TE gap above band 1 of a hexagonal photonic crystal of round holes, with plane group p6mm

Light in the plane of an infinite crystal obeys −∇·(∇H/ε) = (2πν)² H, for the field perpendicular to the plane, where ν is 1 over the vacuum wavelength. The cell is spanned by two unit vectors 120° apart. With centres in fractional coordinates, ε = 2 in a disc of radius 0.38 centred at (0, 0); and ε = 12 elsewhere. Bound max ν₁(k) and min ν₂(k) over the Brillouin zone.

Bounds, including that on |k|, are rounded outwards (lower ones down, upper ones up). So are the percentages that bound gap/midgap, which come from the printed bounds on ν.

Wave vectors are listed in the reciprocal basis, so exp(2πi G·r) is periodic for integers G = (h, j), and |G|² = (4/3)[h² + hj + j²]. The discs fill f = π×0.38²/(√3/2) ≈ 0.5238 of the cell. So 1/ε has mean 0.3016 and Fourier coefficients (5/12) × f F S, where F = 2J₁(x)/x at x = 2π|G| × radius, and S is the mean of exp(−2πi G·r) over the centres. These are the first few, with each entry calculated from unrounded values:

G | G² | x | F | S | coefficient
(1, 0) | 4/3 | 2.76 | 0.307 | 1 | 0.0671
(1, 1) | 4 | 4.78 | −0.123 | 1 | −0.0269
(2, 0) | 16/3 | 5.51 | −0.124 | 1 | −0.0270
(2, 1) | 28/3 | 7.29 | 0.022 | 1 | 0.0048
(3, 0) | 12 | 8.27 | 0.064 | 1 | 0.0139
(2, 2) | 16 | 9.55 | 0.032 | 1 | 0.0069
(3, 1) | 52/3 | 9.94 | 0.012 | 1 | 0.0026

Write [g] for a function's matrix in the kept plane waves. Ritz's method, with [1/ε], gives upper bounds. By Cauchy–Schwarz, multiplication by a positive g is at least the operator that is [1/g]⁻¹ on those waves and 0 on the rest. Apply that to g = 1/ε − 1/c, with a constant c > 12. The omitted waves then decouple and see ε = c. So replacing [1/ε] by 1/c + [1/g]⁻¹ gives lower bounds, so long as each omitted wave has |k + G|² ≥ cν².

For example, at k = (1/2, 0) keep the two waves with |k + G|² = 1/3, the next having 1. The better standing wave puts 0.5238 − 0.1610 of its squared gradient in the discs, so its Ritz value is ν² ≈ (1/3)×(0.3628/2 + 0.6372/12), and ν₁ ≤ 0.280. For ν = 0.188, c ≈ 28.29, and the replacement's smaller eigenvalue is 1/c + 1/(0.3628×2.1521 + 0.6372×20.840) ≈ 0.1065, at least ν²/|k|² ≈ 0.1060. So ν₁ ≥ 0.188 there.

Symmetry and time reversal leave 1/12 of the zone, a triangle with corners Γ = (0, 0), M = (1/2, 0) and K = (1/3, 1/3). There |k| ≤ 0.6667, so c = (least omitted |G| − 0.6667)²/0.46², rounded down, serves up to ν = 0.46. The usual inverse rule, [ε]⁻¹, is the limit c → ∞, which has no such guarantee. Where a coarse search puts the edges:

waves | next G² | c | ν₁ at K | ν₂ at M | ν₂ by the inverse rule | time
19 | 28/3 | 26.9 | [0.223, 0.258] | [0.296, 0.341] | 0.3066 | 7 ms
61 | 76/3 | 90.1 | [0.2278, 0.2377] | [0.307, 0.327] | 0.3089 | 11 ms
199 | 76 | 306 | [0.2284, 0.2335] | [0.3107, 0.3201] | 0.3109 | 67 ms
595 | 676/3 | 972 | [0.2286, 0.2316] | [0.3117, 0.3171] | 0.3118 | 0.7 s

With 595 waves, the symmetry points and corners have:

k | vacuum ν² | ν₁ | ν₂
Γ | 0, 4/3 (×6) | [0.000, 0.001] | [0.429, 0.439]
M | 1/3 (×2) | [0.205, 0.209] | [0.311, 0.318]
K | 4/9 (×3) | [0.228, 0.232] | [0.335, 0.342]

The quadratic form is convex in k. So on a triangle, the top Ritz value in the centre's lowest state is greatest at a corner, and bounds ν₁ from above. Five triangles give ν₁ ≤ 0.2646:

corners | its ν there
Γ, (1/4, 0), (1/6, 1/6) | 0.0709, 0.1299, 0.1519
(1/6, 1/6), (1/3, 1/12), (1/4, 1/4) | 0.1494, 0.1869, 0.2094
(1/4, 0), M, (1/6, 1/6) | 0.1336, 0.2484, 0.1549
(1/4, 1/4), (1/3, 1/12), K | 0.2065, 0.1998, 0.2607
(1/3, 1/12), M, K | 0.2016, 0.2233, 0.2646

For ν₂, take the lower-bound form, replace it by its tangent in k at the centre, and add a large penalty, of rank one, on its own lowest state there. The least eigenvalue is then at most ν₂², and concave in k, so it's least at a corner. Five triangles give ν₂ ≥ 0.2896:

corners | its ν there
Γ, (1/4, 0), (1/6, 1/6) | 0.4257, 0.3849, 0.3866
(1/6, 1/6), M, K | 0.3724, 0.2896, 0.3000
(1/4, 0), (1/3, 1/12), (1/6, 1/6) | 0.3861, 0.3362, 0.3904
(1/4, 0), (3/8, 0), (1/3, 1/12) | 0.3847, 0.3381, 0.3389
(3/8, 0), M, (1/3, 1/12) | 0.3375, 0.2982, 0.3384

Now bisect the worst cell repeatedly, each half keeping its parent's bound if that is better.

triangles | max ν₁ ≤ | min ν₂ ≥ | gap/midgap ≥ | time
1 + 1 | 0.2957 | 0.2568 | not proved | 0.3 s
5 + 5 | 0.2646 | 0.2896 | 9.0% | 2.1 s
20 + 20 | 0.2322 | 0.3112 | 29.0% | 8.6 s
80 + 80 | 0.2316 | 0.3117 | 29.4% | 34 s

So 0.2316 < ν < 0.3117 has no TE mode. Conversely ν₁ ≥ 0.2286 at K and ν₂ ≤ 0.3171 at M, which encloses both edges and limits the ratio to 32.5%. Before rounding, the cutoff's uncertainty in those two levels makes up nearly all of the enclosures' combined width. Those two Ritz states hold 90% and 35% of their electric energy where ε = 12.

TM modes fill this gap: band 2 runs from below 0.226 at K to above 0.35 at Γ.

With 301 waves and other sizes:

radius | max ν₁ | min ν₂
0.32 | [0.209, 0.212] | [0.263, 0.271]
0.36 | [0.220, 0.224] | [0.294, 0.302]
0.4 | [0.238, 0.244] | [0.327, 0.336]
0.44 | [0.269, 0.280] | [0.358, 0.365]

Raising ε anywhere lowers every frequency, so 0.244 < ν < 0.294 stays free of TE modes even if each radius errs independently by up to 0.02.